Is there a bond in the 9lσ state of BH⁵⁺?

An electron in ℝ³ has H = −½Δ − 5/r_A − 1/r_B in atomic units, with A and B fixed R apart. In ξ = (r_A+r_B)/R and η = (r_B−r_A)/R, the level that becomes 9l in the united atom, 9lσ, has axial angular momentum m = 0, no node in ξ and 8 nodes in η. With its energy E(R), does W = E + 5/R have a well, or dip under its limit at infinite R?

Bounds are rounded outwards (lower ones down, upper ones up), with the well's depth rounded down and distances after "good to" up. The percentage comes from the printed numbers.

The levels 1sσ, 2pσ, … differ only in η nodes and never cross. At large R the first 8 go to A's n = 1 to 7 and B's n = 1, so 9lσ ends at −25/128 on A, with n = 8 and parabolic numbers n₁ = 0, n₂ = 7. There W ≈ −25/128 + 4/R − 84/(5R²) − 7392/(25R³) (uncertified), which repels at long range through the charges 1 and 4 of the fragments.

With E = −2p²/R², 2r_Ar_B(H−E) is the sum of X = −∂(ξ²−1)∂ + p²(ξ²−1) − 6Rξ on ξ > 1 and Y = −∂(1−η²)∂ + p²(1−η²) − 4Rη on |η| < 1. X's lowest eigenvalue α and Y's ninth β grow with p and cancel at the level, so 9lσ lies above a trial energy exactly when α + β > 0 there. On Laguerre and Legendre series, X and Y are diagonal plus a sum of squares. Dropping the squares beyond a cut gives exact floors under α and β, and zeroing the coefficients beyond it gives ceilings.
An uncertified scan of the curve suggests three distances, and their energies the trial value W = −0.138, where p² = 2.5R + 0.069R²:
R = 20, p² ≈ 77.600: α ≥ −110 and β ≥ 121, so α + β ≥ 11.
R = 30, p² ≈ 137.10: α ≤ −164.5 and β ≤ 164.2, so α + β ≤ −0.3.
R = 40, p² ≈ 210.40: α ≥ −219.5 and β ≥ 219.9, so α + β ≥ 0.4.
So W is under −0.138 at 30 but above it at 20 and 40, and has a minimum between. Shorter cuts at N Laguerre and L Legendre terms show how many that takes:
N | L | W(20) ≥ | W(30) ≤ | W(40) ≥ | well? | time
2 | 12 | −0.2086 | −0.0876 | −1.0422 | undecided | 6 ms
2 | 14 | −0.1110 | −0.1146 | −0.6000 | undecided | 7 ms
2 | 16 | −0.1022 | −0.1312 | −0.3947 | undecided | 7 ms
3 | 18 | −0.0587 | −0.1381 | −0.1749 | undecided | 7 ms
3 | 20 | −0.0586 | −0.1393 | −0.1365 | yes | 7 ms
4 | 23 | −0.0571 | −0.1394 | −0.1364 | yes | 8 ms

Closer triples narrow it. W(32) is at least 0.0024 under W(30) and 0.00063 under W(34). W(32.4) is at least 1.2×10⁻⁵ under W(32.2) and 1.5×10⁻⁵ under W(32.6). W(32.38) is at least 2.3×10⁻⁷ under W(32.36) and 5.0×10⁻⁸ under W(32.4). So a minimum lies within 0.02 of 32.38, where W ≤ −0.142.

Here are more enclosures along 9lσ. The kinetic energy T, and W's slope, which the virial theorem gives as −(W+T)/R from unrounded values, are uncertified.
R | E | W + 25/128 | T | slope
19 | [−0.301, −0.300] | [0.157, 0.159] | 0.445 | −0.021
26 | [−0.316, −0.315] | [0.071, 0.073] | 0.277 | −0.0059
32 | [−0.299, −0.298] | [0.052, 0.054] | 0.151 | −0.00030
40 | [−0.262, −0.261] | [0.058, 0.060] | 0.109 | 0.00070
54.5 | [−0.223, −0.222] | [0.064, 0.066] | 0.124 | 0.00012
81 | [−0.211, −0.210] | [0.046, 0.048] | 0.191 | −0.00052

To cover the gaps between these points, note that the product RE falls as R grows, with slope −T. So a floor under E at R keeps W ≥ −0.152 inwards as far as (RE + 5)/(−0.152):
E(54.5) ≥ −0.223 gives RW ≥ −7.1535, good to 47.1.
E(47.1) ≥ −0.239 gives RW ≥ −6.2569, good to 41.2.
E(41.2) ≥ −0.257 gives RW ≥ −5.5884, good to 36.8.
E(36.8) ≥ −0.275 gives RW ≥ −5.12, good to 33.7.
E(33.7) ≥ −0.29 gives RW ≥ −4.773, good to 31.5.
E(31.5) ≥ −0.301 gives RW ≥ −4.4815, good to 29.5.
E(29.5) ≥ −0.308 gives RW ≥ −4.086, good to 26.9.
E(26.9) ≥ −0.315 gives RW ≥ −3.4735, good to 22.9.
E(22.9) ≥ −0.317 gives RW ≥ −2.2593, good to 14.9.
E(14.9) ≥ −0.261 gives RW ≥ 1.1111, good to 0.
That is 10 steps. W ≥ −0.144 takes 22 steps (0.2 s). W ≥ −0.1423 takes 52 steps (0.4 s).

So the least W for R ≤ 54.5 is in [−0.1423, −0.142], a gap of 2.6% of the depth 0.0114 that comes next. Leaving the well outwards costs at least 0.0114 hartree, as W(54.5) ≥ −0.1306. Its bottom is at least 0.053 above −25/128, so this well is only metastable.